Bounds on Be₃¹⁰⁺ (equilateral triangle, R = 0.8 bohr) carried over from other molecules

Two electrons move in the continuum around fixed nuclei: Be(1), Be(2) and Be(3) form an equilateral triangle of side R, where R = 0.8. In atomic units Ĥ = h₁ + h₂ + 1/r₁₂, with h = −∇²/2 − 4/r_Be(1) − 4/r_Be(2) − 4/r_Be(3). Energies omit the nuclear repulsion, 3·16/0.8 = 60. The point group is D3h, with Be(1) at (0.46, 0, 0), Be(2) at (−0.23, 0.40, 0) and Be(3) at (−0.23, −0.40, 0). How well do certified results for other charges and sizes bound the energy E of its lowest singlet and triplet, with no new integral?

Bounds are rounded outwards (lower ones down, upper ones up), with L/κ and its weighted sum rounded down. Percentages come from the printed numbers.

Let another molecule have the certified lower bound L, and fit on some of these centres when enlarged κ times. Scaling gives κT − ΣZ/r + 1/r₁₂ ≥ L/κ with its charges Z, where T is the kinetic energy. Averaging over equivalent placings shares those charges out. From a library of solved molecules of comparable charge and size, a linear program picks some, with weights w that use no more repulsion than Ĥ has (Σw ≤ 1), and leave a share t = 1 − Σwκ ≥ 0 of T. If charges totalling z are still missing, they and tT are bounded like a hydrogenic atom, which costs z²/t for singlets and 5z²/(8t) for triplets. Then E is at least Σ wL/κ less that cost. Each row names a molecule, its charges and the centres that it is put on, and κ is the first two centres' distance here over that in the molecule (rounded up if irrational).

singlets of diatomics | L | κ | Z at Be(1) | L/κ | w
C₂¹⁰⁺ (6, 6) on Be(1), Be(2) | −50.861 | 0.8/0.8 = 1 | 4 | −50.861 | 1
weighted sum |  | 1 | 4 | −50.8610 | 1

No charge is missing, so E ≥ −50.8610.

singlets of up to three centres | L | κ | Z at Be(1) | L/κ | w
Li₃⁷⁺ (3, 3, 3) on Be(1), Be(2), Be(3) | −25.817 | 0.8/0.8 = 1 | 3 | −25.817 | 1/7
Li₃⁷⁺ (3, 3, 3) on Be(1), Be(2), Be(3) | −17.318 | 0.8/1.5 = 8/15 | 3 | −32.472 | 5/14
B₃¹³⁺ (5, 5, 5) on Be(1), Be(2), Be(3) | −63.712 | 0.8/0.6 = 4/3 | 5 | −47.784 | 0.5
weighted sum |  | 1 | 4 | −39.1773 | 1

No charge is missing, so E ≥ −39.1773. From above, the library's best singlet trial function for this shape, that of B₃¹³⁺ (5, 5, 5) on Be(1), Be(2), Be(3), with κ = 4/3, has T ≤ 22.232, 1/r₁₂ ≤ 2.413 and Σ1/r ≥ 5.890 at Be(1)/Be(2)/Be(3), so E ≤ 22.232/(4/3)² + (2.413 − 12·5.890)/(4/3) ≤ −38.694.

triplets of diatomics | L | κ | Z at Be(1) | L/κ | w
C₂¹⁰⁺ (6, 6) on Be(1), Be(2) | −49.728 | 0.8/0.8 = 1 | 4 | −49.728 | 1
weighted sum |  | 1 | 4 | −49.7280 | 1

No charge is missing, so E ≥ −49.7280.

triplets of up to three centres | L | κ | Z at Be(1) | L/κ | w
Li₃⁷⁺ (3, 3, 3) on Be(1), Be(2), Be(3) | −16.639 | 0.8/1.5 = 8/15 | 3 | −31.199 | 0.25
B₃¹³⁺ (5, 5, 5) on Be(1), Be(2), Be(3) | −57.098 | 0.8/0.6 = 4/3 | 5 | −42.824 | 0.65
weighted sum |  | 1 | 4 | −35.6354 | 0.9

No charge is missing, so E ≥ −35.6354. From above, the library's best triplet trial function for this shape, that of C₃¹⁶⁺ (6, 6, 6) on Be(1), Be(2), Be(3), with κ = 1.6, has T ≤ 43.364, 1/r₁₂ ≤ 2.015 and Σ1/r ≥ 7.111 at Be(1)/Be(2)/Be(3), so E ≤ 43.364/1.6² + (2.015 − 12·7.111)/1.6 ≤ −35.134.

Solving this system directly shows the losses. In brackets is each bound's distance from the direct upper bound, relative to the ionization energy (the ion's ground energy, from a separate trial function, less this level's upper bound: −20.309 + 38.734 = 18.425 for ¹A₁′, −20.309 + 35.181 = 14.872 for ³E′):

spin | direct enclosure | direct, without electron repulsion | carried lower bounds | carried upper bound
singlet | [−38.7349818, −38.7349575] | −40.620 (10%) | −50.8610 (66%), −39.1773 (2.4%) | −38.694 (0.22%)
triplet | [−35.181876, −35.181751] | −36.469 (8.7%) | −49.7280 (98%), −35.6354 (3.1%) | −35.134 (0.32%)

The carried bounds alone put the triplet at least 3.0586 above the singlet.